Glauber dynamics of a lattice gas on the triangular lattice

Every site of the triangular lattice (each site has 6 neighbours) has a particle (●) or none (○). A configuration's weight has a factor 1/2 per bond with both ends occupied and 2 per particle. At rate 1 each site is redrawn given the rest. Bound the generator's least nonzero decay rate Δ, for all large periodic systems whose sides are multiples of 6 cells.

All bounds and ranges are rounded outwards (lower limits down, upper ones up). The percentage width comes from the printed bounds.

Dobrushin's bound. A one-site difference between two coupled copies heals at rate 1. It spreads to a neighbour no faster than its influence, the total variation by which it changes that neighbour's law. So Δ ≥ 1 − Σ influence. Throughout, outside neighbours are treated as independent, even if shared or adjacent, which only adds cases. A site's law, as one neighbour (the partner) changes, with one row for each value of its odds:
other neighbours | odds ●:○ without the partner | P(●) if the partner is ●, ○ | influence
●●●●● | 1:16 | 1/33, 1/17 | 16/561
●●●●○ | 1:8 | 1/17, 1/9 | 8/153
●●●○○ | 1:4 | 1/9, 1/5 | 4/45
●●○○○ | 1:2 | 1/5, 1/3 | 2/15
●○○○○ | 1:1 | 1/3, 1/2 | 1/6
○○○○○ | 2:1 | 1/2, 2/3 | 1/6
Here 1 − (6·1/6) is 0, so it fails.

Pairs. Minus the generator is a sum H of projectors hₓ = 1 − (conditional average over site x), which commute unless adjacent, so H² ≥ H + Σ{h,h′} over bonds. Also {h,h′} ≥ −c(h + h′), with c the two sites' maximal correlation given the rest. The largest distinct values:
their odds without each other | joint weights | c²
1:1, 1:1 | [[1,2], [2,2]] | 2²/(3·4·3·4) = 1/36
So the largest c equals the largest influence, and this gains nothing on Dobrushin.

The coefficient of h may depend on the other sites, which h leaves alone. An exact check shows {h,h′} + ah + a′h′ ≥ 0 with these a, listed by the site's odds without its partner, for partner ●, ○:
1:16 → 0.144, 0.025; 2:1 → 0.182, 0.144; 1:8 → 0.168, 0.045; 1:4 → 0.194, 0.075; 1:2 → 0.214, 0.11; 1:1 → 0.213, 0.137
Over its bonds, a site's a add up to 6·0.144 = 0.864 amid ●●●●●●; 0.025 + 5·0.168 = 0.865 amid ●●●●●○; 2·0.045 + 4·0.194 = 0.866 amid ●●●●○○; 3·0.075 + 3·0.214 = 0.867 amid ●●●○○○; 4·0.11 + 2·0.213 = 0.866 amid ●●○○○○; 0.182 + 5·0.137 = 0.867 amid ●○○○○○; 6·0.144 = 0.864 amid ○○○○○○. The largest possible sum is 0.867, so Δ ≥ 0.133.

Clusters. A semidefinite program shares the products in H² among the bonds and the connected sets of k sites, so that each set's Σb{h,h′} + Σah is ≥ 0 for every boundary. Then Δ ≥ 1 − Σa, summed over the sets that contain a site.
k | shapes | boundary cases | Δ ≥ (each a constant) | Δ ≥ (each a depends on the neighbours) | unknowns in the latter | seconds
2 | 1 | 21 | none | 0.137 | 12 | 0.04
3 | 2 | 161 | 0.499 | 0.524 | 57 | 0.6
4 | 4 | 1220 | 0.501 | 0.530 | 180 | 27
Without the positive products of non-neighbours, k = 4 gives 0.529.

Upper bound. Δ ≤ ⟨H²⟩/⟨H⟩ for any test function. Take Σεₓuₓ, with u = 1, 0 on ●, ○ and ε having phases in multiples of π/3 whose differences have mean cosine −1/2 (averaging over the pattern's symmetric images gives every such bond that mean). With dₓ = hₓuₓ, the ratio is 1 + 2Σ_bonds Re(ε*ε′)⟨dd′⟩/Σ_sites |ε|²⟨d²⟩. Each average lies between its extremes over all boundary conditions of a surrounding patch:
patch | ⟨d²⟩ | ⟨dd′⟩ | Δ ≤
10 sites (0.03 s) | 0.17 to 0.231 | 0.0222 to 0.0366 | 0.712
14 sites (0.06 s) | 0.175 to 0.225 | 0.0229 to 0.0347 | 0.695
20 sites (0.9 s) | 0.188 to 0.21 | 0.0242 to 0.0314 | 0.655
Per cell, the last is 1 + (−3·0.0242)/(0.21). So 0.530 ≤ Δ ≤ 0.655, a width of 19% of the upper bound.